Bottom of the lowest band, from local energies, in a face-centred orthorhombic lattice with space group F222

A particle in the infinite continuum has H = −∇² + V, where

V = 8 C₁ + 5 C₂
C₁ = cos x cos y cos z
C₂ = sin x sin y sin z

The coordinates are the phases bᵢ·r of the conventional cell's reciprocal basis, so ∇² = ∂x² + 1.5∂y² + 2∂z², with energies in units of ħ²b₁²/2m. Reciprocal vectors G = (h, j, l) have integer entries that are all even or all odd, and |G|² = h² + 1.5j² + 2l². Bound the least energy E₀, which is measured from V's mean.

Bounds are rounded outwards (lower ones down, upper ones up). Percentages come from the printed numbers.

Term by term V ≥ −(8×1 + 5×1) = −13, and subdividing the cell proves V ≥ v = −8.01. To improve on E₀ ≥ −8.01, write H = (∇ + ∇S)†·(∇ + ∇S) + ε, with S real and periodic. Here ε = V + ∇²S − |∇S|² is the local energy of exp(−S). The first term is nonnegative and annihilates exp(−S), so min ε ≤ E₀ ≤ max ε (Barta).

Build S from C₁ and C₂. Each symmetrized wave C below has −∇²C = tC, so its coefficient in ∇Cᵢ·∇Cⱼ is that in CᵢCⱼ times (tᵢ + tⱼ − t)/2.

wave | t | size at most
C₁ | 4.5 | 1
C₂ | 4.5 | 1
C₃ = cos 2x | 4 | 1
C₄ = cos 2y | 6 | 1
C₅ = cos 2z | 8 | 1
C₆ = cos 2x cos 2y | 10 | 1
C₇ = cos 2x cos 2z | 12 | 1
C₈ = cos 2y cos 2z | 14 | 1
C₉ = cos 2x cos 2y cos 2z | 18 | 1
C₁₀ = sin 2x sin 2y sin 2z | 18 | 1

C₁² = 1/8 + (1/8) C₃ + (1/8) C₄ + (1/8) C₅ + (1/8) C₆ + (1/8) C₇ + (1/8) C₈ + (1/8) C₉, so |∇C₁|² = 9/16 + (5/16) C₃ + (3/16) C₄ + (1/16) C₅ − (1/16) C₆ − (3/16) C₇ − (5/16) C₈ − (9/16) C₉
C₁C₂ = (1/8) C₁₀, so ∇C₁·∇C₂ = −(9/16) C₁₀
C₂² = 1/8 − (1/8) C₃ − (1/8) C₄ − (1/8) C₅ + (1/8) C₆ + (1/8) C₇ + (1/8) C₈ − (1/8) C₉, so |∇C₂|² = 9/16 − (5/16) C₃ − (3/16) C₄ − (1/16) C₅ − (1/16) C₆ − (3/16) C₇ − (5/16) C₈ + (9/16) C₉

For S = s₁C₁ + s₂C₂, ε has mean −0.5625 s₁² − 0.5625 s₂², and its terms include C₁ times 8 − 4.5 s₁ and C₂ times 5 − 4.5 s₂.

The coefficients 16/9 and 10/9 would make ∇²S cancel V. Tuned for a term-by-term estimate, S = 1.1 C₁ + 1.1 C₂ gives
ε = −1.36125 + 3.05 C₁ + 0.05 C₂ + 0.15125 C₆ + 0.45375 C₇ + 0.75625 C₈ + 1.36125 C₁₀.
The waves add up to at most 5.823 in size, so E₀ ≥ −7.19.

Tuned for the true minimum, S = 1.1 C₁ + 0.51 C₂ gives
ε = −0.82693125 + 3.05 C₁ + 2.705 C₂ − 0.29684375 C₃ − 0.17810625 C₄ − 0.05936875 C₅ + 0.09188125 C₆ + 0.27564375 C₇ + 0.45940625 C₈ + 0.53431875 C₉ + 0.631125 C₁₀.
Subdivision proves −3.39 ≤ ε ≤ 3.1 everywhere.

Since min ε is concave in S, it can be maximized numerically, and then proved by subdivision. The listed waves join S in order of their terms' sizes in the last ε above. The shortfall is measured from the upper end of −2.1108 ≤ E₀ ≤ −2.1107, which Ritz's method and a Schur complement give in 637 fully symmetric functions (the ground state is positive, so it has that symmetry).

waves in S | rounded coefficients of C₁, C₂ | E₀ ≥ | relative shortfall | time
C₁ and C₂ | 1.1, 0.50 | −3.39 | 61% | 54 ms
+ C₉, C₁₀ | 1.4, 0.55 | −2.82 | 34% | 0.1 s
+ C₃, C₇, C₈ | 1.4, 0.54 | −2.54 | 20% | 1.0 s
+ C₄, C₅, C₆ | 1.5, 0.63 | −2.40 | 14% | 2.6 s
+ 10 more from the previous row's ε | 1.6, 0.73 | −2.22 | 5.2% | 0.6 s
+ 20 more from the previous row's ε | 1.6, 0.80 | −2.155 | 2.1% | 1.4 s

Add one wave to C₁ and C₂ and optimize again, for six of the eight others. C₃ with a rounded coefficient of −0.093 gives E₀ ≥ −3.03 (removing 28% of the shortfall), C₄ with −0.032 gives −3.21 (14%), C₇ with 0.020 gives −3.20 (15%), C₈ with 0.042 gives −2.99 (31%) and C₉ with 0.065 gives −2.83 (44%). C₁₀ removes little or nothing.

Second-order perturbation theory gives −8²×(1/8)/4.5 − 5²×(1/8)/4.5 ≈ −2.472, which is provably too low, by about 17% of |E₀|.